Ground state of a quantum tree with four Dirichlet ends

The wires are AC, DE, DF, FG, FH, HJ, BO, GO of length 1; AB, AD, GI, BO, HO of length 3. On each, the Hamiltonian is −d²/dx². At an end marked O, ψ = 0. At the vertices A to J, ψ is continuous and its outgoing slopes add up to zero. Bound the lowest level λ₁.

Bounds are rounded outwards (lower ones down, upper ones up), and the tabulated energies are rounded up. Gaps come from the printed bounds.

The total length is 23, and cutting AC, DE, GI or HJ would isolate a part from O, so rearrangement onto an interval with one free end gives λ₁ ≥ π²/2116 ≥ 0.00466.

The torsion function w solves −w″ = 1. Its vertex values, named after the vertices, obey Σ(own − neighbour's)/ℓ = Σℓ/2, summed over a vertex's wires, of lengths ℓ:

10A − 2B − 6C − 2D = 21
−2A + 10B = 21
−2A + 2C = 1
−2A + 14D − 6E − 6F = 15
−2D + 2E = 1
−2D + 6F − 2G − 2H = 3
−6F + 14G − 2I = 15
−6F + 14H − 6J = 15
−2G + 2I = 9
−2H + 2J = 1

So (A, B, C, D, E, F, G, H, I, J) = (3576, 1173, 3685, 3363, 3472, 2638, 1755, 2469, 2736, 2578)/218.

wire | ℓ | w, with x from the first end | maximum | ∫w | ∫w²
AB | 3 | 1788/109 − 237x/109 − x²/2 | 16.40 at A | 34.9266 | 437.336
AC | 1 | 1788/109 + x − x²/2 | 16.90 at C | 16.7370 | 280.149
AD | 3 | 1788/109 + 128x/109 − x²/2 | 17.093 at x = 128/109 | 49.9954 | 833.757
DE | 1 | 3363/218 + x − x²/2 | 15.93 at E | 15.7599 | 248.398
DF | 1 | 3363/218 − 308x/109 − x²/2 | 15.43 at D | 13.8471 | 192.665
FG | 1 | 1319/109 − 387x/109 − x²/2 | 12.10 at F | 10.1590 | 104.574
FH | 1 | 1319/109 − 30x/109 − x²/2 | 12.10 at F | 11.7966 | 139.212
GI | 3 | 1755/218 + 3x − x²/2 | 12.55 at I | 33.1514 | 371.738
HJ | 1 | 2469/218 + x − x²/2 | 11.83 at J | 11.6590 | 135.955
BO | 1 | 1173/218 − 532x/109 − x²/2 | 5.381 at B | 2.7737 | 10.107
BO | 3 | 1173/218 − 32x/109 − x²/2 | 5.381 at B | 10.3211 | 43.084
GO | 1 | 1755/218 − 823x/109 − x²/2 | 8.050 at G | 4.1086 | 22.283
HO | 3 | 2469/218 − 248x/109 − x²/2 | 11.33 at H | 19.2385 | 155.779

For a positive function, the least value of −w″/w is a lower bound (Barta), so λ₁ ≥ 1/max w ≥ 0.05850. As a trial state, w gives λ₁ ≤ ∫w/∫w² ≈ 234.47/2975.0, at most 0.07882.

Grounding one more vertex (ψ = 0 there) gives a lowest level of at most λ₂. The new torsion function peaks at 21/2 for A, 14.62 for B, 11.10 for C, 25/3 for D, 11.29 for E, 11.05 for F, 535/38 for G, 13.54 for H, 15.99 for I and 14.86 for J. With D grounded it has A = 47/6, B = 11/3, C = 25/3, E = 1/2, F = 23/7, G = 51/14, H = 33/7, I = 57/7, J = 73/14 and peaks at C, so Barta gives λ₂ ≥ 0.120.

With more digits, the energy of w is 234.4740/2975.038 ≈ 0.0788138, and its variance is 23/2975.038 − 0.0788138² ≈ 0.0015194. Temple's bound is 0.0788138 − 0.0015194/(0.12 − 0.0788138), so λ₁ ≥ 0.04192, no better than Barta's 0.05850. Each further step solves −v″ = w and replaces w by v. The table gives its energy and variance, and Temple's bound both with λ₂ ≥ 0.12 and with λ₂ ≥ 0.168, which an exact count of levels proves.

step | upper | variance | lower, with 0.12 | with 0.168 | smaller gap/upper | time so far
1 | 0.078814 | 0.0015194 | 0.04192 | 0.06177 | 22% | <1 ms
2 | 0.076443 | 2.9×10⁻⁵ | 0.07577 | 0.07612 | 0.42% | 2 ms
3 | 0.0763053 | 2.7×10⁻⁶ | 0.076243 | 0.076275 | 0.040% | 5 ms
4 | 0.0762844 | 4.82×10⁻⁷ | 0.0762733 | 0.0762791 | 0.0069% | 8 ms